Casimir bounds for V₅ as an edge-capped square

All 5 sites are V⁴⁺ (s = 1/2). H = Σ J Sᵢ·Sⱼ over 6 bonds (model values, cm⁻¹):
J = 60 on 1–2, 1–4, 2–3, 3–4
J = 20 on 1–5, 2–5
Bound E₀, the lowest of its 32 energies, by splitting H into solvable pieces.

Bounds are rounded outwards (lower ones down, upper ones up). Gaps, the slack and its shares come from the printed numbers.

If H is a sum of pieces, E₀ is at least the sum of their lowest eigenvalues. S(A) sums the spins on the sites A, so S(A)² = Σ s(s+1) + 2Σ Sᵢ·Sⱼ. Two such spins of sizes a and b, coupled to c (written a ⊗ b → c), have S(A)·S(B) = [c(c+1) − a(a+1) − b(b+1)]/2. Images are under (1 2)(3 4).

Minimizing each bond, E₀ ≥ −4×60×(1/2)×(1/2 + 1) − 2×20×(1/2)×(1/2 + 1) = −210. That would need S₁·S(2,4,5) = −3×0.75 = −2.25, below its minimum −1.25.

A star is a site with some of its neighbours. A linear program shares the couplings among stars:
  20 S₁·S(2,4,5) ≥ −20×(1/2)×(3/2 + 1) = −25; likewise S₂·S(1,3,5)
  10 S₁·S(2,4) ≥ −10×(1/2)×(1 + 1) = −10; likewise S₂·S(1,3)
  30 S₃·S(2,4) ≥ −30×(1/2)×(1 + 1) = −30; likewise S₄·S(1,3)
Pairs in several pieces get their full J: 2×20 + 2×10 = 60 on 1–2; 30 + 20 + 10 = 60 on 1–4; 2×30 = 60 on 3–4 (and pairs equivalent by symmetry). So E₀ ≥ −2×25 − 2×10 − 2×30 = −130. Triangles such as S(1,2,5)² gain nothing. Bicliques such as S(1,3)·S(2,4) gain nothing.

S(A)², S(B)² and S(A)·S(B) commute, so mixed pieces are solvable too, bonded or not:
  −(20/3) S₅·S(1,2,3,4) + (5/3) S(1,2,3,4)² is least at 1/2 ⊗ 1 → 3/2: −(20/3)×(1/2) + (5/3)×2 = 0
  20 S₁·S(2,4,5) + (10/3) S(2,4,5)² is least at 1/2 ⊗ 3/2 → 1: 20×(−5/4) + (10/3)×(15/4) = −25/2 [2 images]
  (25/3) S₁·S(2,4) − (115/6) S(2,4)² is least at 1/2 ⊗ 1 → 1/2: (25/3)×(−1) − (115/6)×2 = −140/3 [2 images]
  (85/6) S(1,3,4)² ≥ (85/6)×(1/2)×(3/2) = 85/8; likewise S(2,3,4)²
Pairs in several pieces get their full J: 2×20 + 2×25/3 + 10/3 = 60 on 1–2; 85/3 + 20/3 + 10/3 − 115/3 = 0 on 1–3; 85/3 + 20 + 25/3 + 10/3 = 60 on 1–4; 20 + 20/3 − 20/3 = 20 on 1–5; 2×85/3 + 10/3 = 60 on 3–4; 20/3 − 20/3 = 0 on 3–5 (and pairs equivalent by symmetry). Subtract the squares' s(s+1) terms, 35×(3/4) = 105/4. So E₀ ≥ −2×25/2 − 2×140/3 + 2×85/8 − 105/4 = −370/3.

Any state's mean energy bounds E₀ from above. A collinear state with 2, 4 down frustrates 1–5 and gives −4×15 − 5 + 5 = −60. In a coupled state Sᵢ acts as gᵢS(A) (projection theorem), with g = 1 at first. Joining A to B adds the energy K times the product S(A)·S(B), where K = Σ J gᵢgⱼ over the bonds between them:
  Align S(1,3) to 1: g = 1/2.
  Align S(2,4) to 1: g = 1/2.
  S(1,3) with S(2,4), 1 ⊗ 1 → 0: product (0 − 2 − 2)/2 = −2, K = 4×60×(1/2)×(1/2) = 60, energy −120.
So E₀ ≤ −120, with S = 1/2 carried by S₅.

method | certified E₀ | relative gap to −120.4578
6 bonds | ≥ −210.00 | 74%
+ 11 stars | ≥ −130.00 | 7.9%
+ 1 triangle | ≥ −130.00 | 7.9%
+ 1 biclique | ≥ −130.00 | 7.9%
7 pieces as above | ≥ −123.34 | 2.4%
SDP, ⟨O†O⟩ ≥ 0 for O linear in the spins (6 moments, <0.1 s) | ≥ −181.88 | 51%
SDP, O quadratic (15 moments, <0.1 s) | ≥ −120.4579 | <0.001%
collinear | ≤ −60.00 | 50%
coupled | ≤ −120.00 | 0.38%
diagonalization (blocks ≤ 5, <0.1 s) | −120.4579 to −120.4578 | 0

Uncertified ⟨Sᵢ·Sⱼ⟩, averaged over images, in the ground state (coupled state in brackets): −0.491 (−0.500) on 1–2, −0.505 (−0.500) on 1–4, −0.024 (0.000) on 1–5, −0.491 (−0.500) on 3–4. The last split's slack, −120.4578 + 123.34 = 2.8822, divides among its pieces by how far their means in that state (from unrounded correlations) exceed their minima:
piece | mean | minimum | share with images
20 S₁·S(2,4,5) + (10/3) S(2,4,5)² | −11.26 | −12.5 | 86%
(25/3) S₁·S(2,4) − (115/6) S(2,4)² | −46.55 | −140/3 | 8%
(85/6) S(1,3,4)² | 10.684 | 10.625 | 4%
−(20/3) S₅·S(1,2,3,4) + (5/3) S(1,2,3,4)² | 0.042 | 0 | 1%
Rounding makes the shares total 99%.

Diagonalization finds S = 1/2 for the ground state. It puts other total spins, led by 3/2, above −55.42, so at least 65.0378 cm⁻¹ higher.